Weighted cluster bounds for the t–J model on a two-dimensional net with triangles, four-rings and four sites per cell at n = 7/8

Spin-½ electrons move on an infinite two-dimensional lattice with sites A, B, C and D in each cell, and the operators c are projected so that no site is doubly occupied. Each cell's bonds, with the far end's cell offset in brackets, are of five types:
  α: A–B, A–B(0,1)
  β: A–C, B–D
  γ: A–D, B–C, A–D(0,1), C–B(0,1)
  δ: B–A(1,0)
  ζ: C–D(1,1)
Coordination numbers are 6 for A and B, and 4 for C and D.

  H = Σ_bonds [−t T_ij + J(S_i·S_j − (1/4) n_i n_j)],

with T_ij = Σ_σ (c†_iσ c_jσ + h.c.), n_i = n_i↑ + n_i↓ and S_i the spin at i. Here t = −1 and J = 1. There are n = 7/8 electrons per site, or 7/2 per cell, and e is the ground-state energy per site. How well do clusters of 2 to 10 sites bound e from below?

Bounds are rounded outwards (lower ones down, upper ones up). Unless stated otherwise, gaps and percentages come from the printed numbers.

Single bonds. First write H as a sum of two-site operators h.
  α, 2 per cell (1 = A, 2 = B): h = T_12 + S_1·S_2 − 0.25 n_1 n_2. With N = 0 to 2 electrons the lowest levels are 0, −1 and −1.
  β, 2 per cell (1 = A, 2 = C): the same h as α.
  γ, 4 per cell (1 = A, 2 = D): the same h as α.
  δ, 1 per cell (1 = B, 2 = A): the same h as α.
  ζ, 1 per cell (1 = C, 2 = D): the same h as α.
The minima add, so e ≥ [2 × (−1) + 2 × (−1) + 4 × (−1) − 1 − 1]/4 = −2.5000.

Upper bounds come from trial states. Uncorrelated sites, filled at random, have energy −245/512. A Fermi sea with one fixed spin direction on each site in a doubled cell (a net spin of 0.08 per site, densities that differ by up to 0.59 on equivalent sites) gives e ≤ −1.0026. Separate strips holding 9/10 of the bonds, in matrix-product states of bond dimension 120, give e ≤ −1.2120. A gap is the distance from a lower bound to −1.2120, relative to the energy −245/512 + 1.2120 ≈ 0.7335 gained over the uncorrelated sites.

Anderson's clusters. Averaging a ground state over the lattice's symmetries keeps its energy and gives equivalent terms equal means. The equivalent sites are A ~ B and C ~ D. So if a cluster operator h has the same total coefficient, for each type of term, as one cell of H − μ Σ n_i, then 4e − 3.5μ = ⟨h⟩, which is at least the lowest level λ of h over all sectors of particle number and Sᶻ. Each bound has its own best μ, and a cluster's means refer to a mixture of the lowest states of h with the right density. Several clusters (I, II, …) may share h, and then their λ add. In equal sharing, each of them counts once for every symmetric copy that it has per cell. The table gives the lower bound on e when each total is shared equally, and when the shares are optimized. Sites are named by position, so B10 is site B of cell (1,0).
row | sites | shape | bonds | largest sector | equal weights | optimized | gap | seconds
(a) | A00 B00 C00; A00 C00 D11; B00 C00 A10 | triangle; path; path | 1α 1β 1γ; 1β 1ζ; 1γ 1δ | 6 | −1.8785 | −1.7356 | 71% | 0.1
(b) | A00 B00 C00 D11; B00 C00 A10 D11 | triangle, one dangling site; 4-ring | 1α 1β 1γ 1ζ; 2γ 1δ 1ζ | 12 | −1.7235 | −1.5900 | 52% | 0.2
(c) | A00 B00 C00 D11; A00 B00 C00 A10 | triangle, one dangling site; triangle, one dangling site | 1α 1β 1γ 1ζ; 1α 1β 1γ 1δ | 12 | −1.6842 | −1.6283 | 57% | 0.1
(d) | A00 B00 C00 A10 D11 | triangle, 4-ring | 1α 1β 2γ 1δ 1ζ | 30 | −1.6533 | −1.5536 | 47% | 0.1
(e) | A00 B00 C00 D00 A10 D11 | two triangles, 4-ring | 1α 2β 3γ 1δ 1ζ | 90 | −1.5995 | −1.5398 | 45% | 0.2
(f) | B00 A10 B10 C10 B11 D21 | two triangles, two dangling sites | 2α 1β 2γ 1δ 1ζ | 90 | −1.5902 | −1.5338 | 44% | 0.1
(g) | A00 B00 C00 B01 A10 A11 D11 | two triangles, two 4-rings | 2α 1β 4γ 2δ 1ζ | 210 | −1.5980 | −1.4818 | 37% | 0.3
(h) | B00 A10 B10 C10 D10 B11 D21 | three triangles, two dangling sites | 2α 2β 3γ 1δ 1ζ | 210 | −1.5491 | −1.4812 | 37% | 0.4
(i) | A00 B00 C00 B01 A10 A11 B11 D11 | four triangles, two 4-rings | 4α 2β 4γ 2δ 1ζ | 560 | −1.4578 | −1.4411 | 31% | 0.4
(j) | B00 A10 B10 C10 D10 B11 D11 D21 | four triangles, two dangling sites | 2α 3β 4γ 1δ 1ζ | 560 | −1.5031 | −1.4362 | 31% | 0.6
(k) | A00 B00 C00 D00 B01 A10 A11 B11 D11 | five triangles, two 4-rings | 4α 3β 5γ 2δ 1ζ | 1680 | −1.4914 | −1.4273 | 29% | 3
(l) | A00 B00 C00 A01 B01 C01 D01 A11 D11 | five triangles, 4-ring | 3α 3β 6γ 1δ 1ζ | 1680 | −1.5341 | −1.4147 | 28% | 4
(m) | A00 B00 C00 D00 B01 D01 A10 A11 B11 D11 | six triangles, two 4-rings | 4α 4β 6γ 2δ 1ζ | 4200 | −1.4791 | −1.4183 | 28% | 6
(n) | B00 C00 A10 B10 C10 D10 A11 B11 D11 D21 | five triangles, 4-ring, one dangling site | 3α 3β 6γ 1δ 2ζ | 4200 | −1.5001 | −1.4052 | 26% | 20
With equal weights (g), (k), (l), (m) and (n) each lose to some smaller cluster. Optimized, (i) with 8 sites beats every equal-weight row. At equal size, optimized (f) beats (e), (h) beats (g), (j) beats (i), (l) beats (k) and (n) beats (m) despite having fewer bonds.

Number the sites as listed, from 1. Row (d) has bonds α 12, β 13, γ 23 45, δ 24, ζ 35. Its optimized weights, at μ = 0.85, round to
  h = 2 T_12 + 2 T_13 + 3.06 T_23 + 0.94 T_45 + T_24 + T_35 + 2 S_1·S_2 + 2 S_1·S_3 + 3.32 S_2·S_3 + 0.68 S_4·S_5 + S_2·S_4 + S_3·S_5 − 0.5 n_1 n_2 − 0.5 n_1 n_3 − 1.45 n_2 n_3 + 0.45 n_4 n_5 − 0.25 n_2 n_4 − 0.25 n_3 n_5 − 1.14 n_1 − 0.03 n_2 − 0.53 n_4 − 0.76 n_3 − 0.94 n_5.
With 0, 1, 2, … electrons the lowest levels are about 0.00, −3.94, −7.06, −9.184, −9.189, −9.191. The proved minimum gives e ≥ [−9.1913 + 0.85 × 3.5]/4 ≥ −1.5541. A separate certificate, not shown, has less rounded coefficients, and its own minimum over all particle numbers gives −1.5536.

Row (f) has bonds α 23 25, β 24, γ 34 45, δ 12, ζ 46. Its optimized weights, at μ = 1.16, round to
  h = 2(T_23 + T_25)/2 + 2 T_24 + 4(T_34 + T_45)/2 + T_12 + T_46 + 2(S_2·S_3 + S_2·S_5)/2 + 2 S_2·S_4 + 4(S_3·S_4 + S_4·S_5)/2 + S_1·S_2 + S_4·S_6 − 0.5(n_2 n_3 + n_2 n_5)/2 − 0.5 n_2 n_4 − (n_3 n_4 + n_4 n_5)/2 − 0.25 n_1 n_2 − 0.25 n_4 n_6 − 0.13 n_1 − 0.75 n_2 − 1.44(n_3 + n_5)/2 − 2.08 n_4 − 0.24 n_6.
The levels are about 0.00, −4.65, −7.55, −9.18, −9.92, −10.195, −10.196. The proved minimum gives e ≥ [−10.1958 + 1.16 × 3.5]/4 ≥ −1.5340. A separate certificate with less rounded coefficients gives −1.5338.

Row (j) has bonds α 23 26, β 24 35 67, γ 25 27 34 46, δ 12, ζ 48. In its certificate, at μ = 0.98, h is the sum over rows of the coefficient times the average of the operators.
operators | equal share | mean at equal shares (uncertified) | optimized coefficient, rounded
T_ij on β bonds, total 2:
  T_24 | 1/3 | −0.16 | 1.52
  T_35, T_67 | 2/3 | −0.15 | 0.48
T_ij on γ bonds, total 4:
  T_25, T_27 | 1/2 | −0.16 | 1.57
  T_34, T_46 | 1/2 | −0.26 | 2.43
S_i·S_j on β bonds, total 2:
  S_2·S_4 | 1/3 | −0.03 | 1.59
  S_3·S_5, S_6·S_7 | 2/3 | −0.38 | 0.41
n_i n_j on β bonds, total −0.5:
  n_2 n_4 | 1/3 | 0.66 | −0.71
  n_3 n_5, n_6 n_7 | 2/3 | 0.76 | 0.21
S_i·S_j on γ bonds, total 4:
  S_2·S_5, S_2·S_7 | 1/2 | −0.12 | 1.87
  S_3·S_4, S_4·S_6 | 1/2 | −0.15 | 2.13
n_i n_j on γ bonds, total −1:
  n_2 n_5, n_2 n_7 | 1/2 | 0.74 | −0.35
  n_3 n_4, n_4 n_6 | 1/2 | 0.68 | −0.65
n_i on A and B, total −1.96:
  n_1 | 1/4 | 0.92 | −0.17
  n_2 | 1/4 | 0.81 | −0.77
  n_3, n_6 | 1/2 | 0.83 | −1.02
n_i on C and D, total −1.96:
  n_4 | 1/4 | 0.85 | −1.19
  n_5, n_7 | 1/2 | 0.93 | −0.58
  n_8 | 1/4 | 0.91 | −0.19
The terms that leave no choice add 2(T_23 + T_26)/2 + T_12 + T_48 + 2(S_2·S_3 + S_2·S_6)/2 − 0.5(n_2 n_3 + n_2 n_6)/2 + S_1·S_2 − 0.25 n_1 n_2 + S_4·S_8 − 0.25 n_4 n_8.
The levels are about 0.00, −3.13, −6.17, −7.31, −8.37, −8.86, −9.12, −9.176, −9.11. The proved minimum gives e ≥ [−9.1759 + 0.98 × 3.5]/4 ≥ −1.4365. A separate certificate with less rounded coefficients gives −1.4362. Equal weights let ⟨S_2·S_4⟩ exceed ⟨S_3·S_5⟩ by 0.35, and the optimum brings both to about −0.07.

Reweighting (j) gains 0.0669, or 23% of its gap at equal weights. By the unrounded bounds of separate runs, reweighting only S_i·S_j gives 59% of that gain, only n_i gives 13%, only n_i n_j gives 4% and only T_ij gives 2%. Reweighting all but S_i·S_j gives 23%, all but n_i gives 83%, all but n_i n_j gives over 99% and all but T_ij gives 79%.

The gap 0.2242 of (j) splits among the terms of H by the difference of their uncertified means:
term | coefficient per site | mean in the bound | in the best trial state | part of the gap
T_ij on α bonds | 0.5 | −0.22894 | −0.17964 | 0.0247
T_ij on β bonds | 0.5 | −0.16494 | −0.17246 | −0.0038
T_ij on γ bonds | 1 | −0.18773 | −0.13653 | 0.0512
T_ij on δ bonds | 0.25 | −0.27353 | −0.10023 | 0.0433
T_ij on ζ bonds | 0.25 | −0.19024 | −0.09241 | 0.0245
S_i·S_j on α bonds | 0.5 | −0.04948 | −0.03769 | 0.0059
S_i·S_j on γ bonds | 1 | −0.22286 | −0.24219 | −0.0193
S_i·S_j on δ bonds | 0.25 | −0.32074 | −0.14356 | 0.0443
S_i·S_j on ζ bonds | 0.25 | −0.44005 | −0.19870 | 0.0603
Six smaller terms, not listed, make up −0.0069.

Result: −1.4052 ≤ e ≤ −1.2120, a gap of 26%. The lower bound comes from row (n), by a separate certificate that is not shown. The best mean-field energy found, −1.0026, is too high by 0.2094 to 0.4026.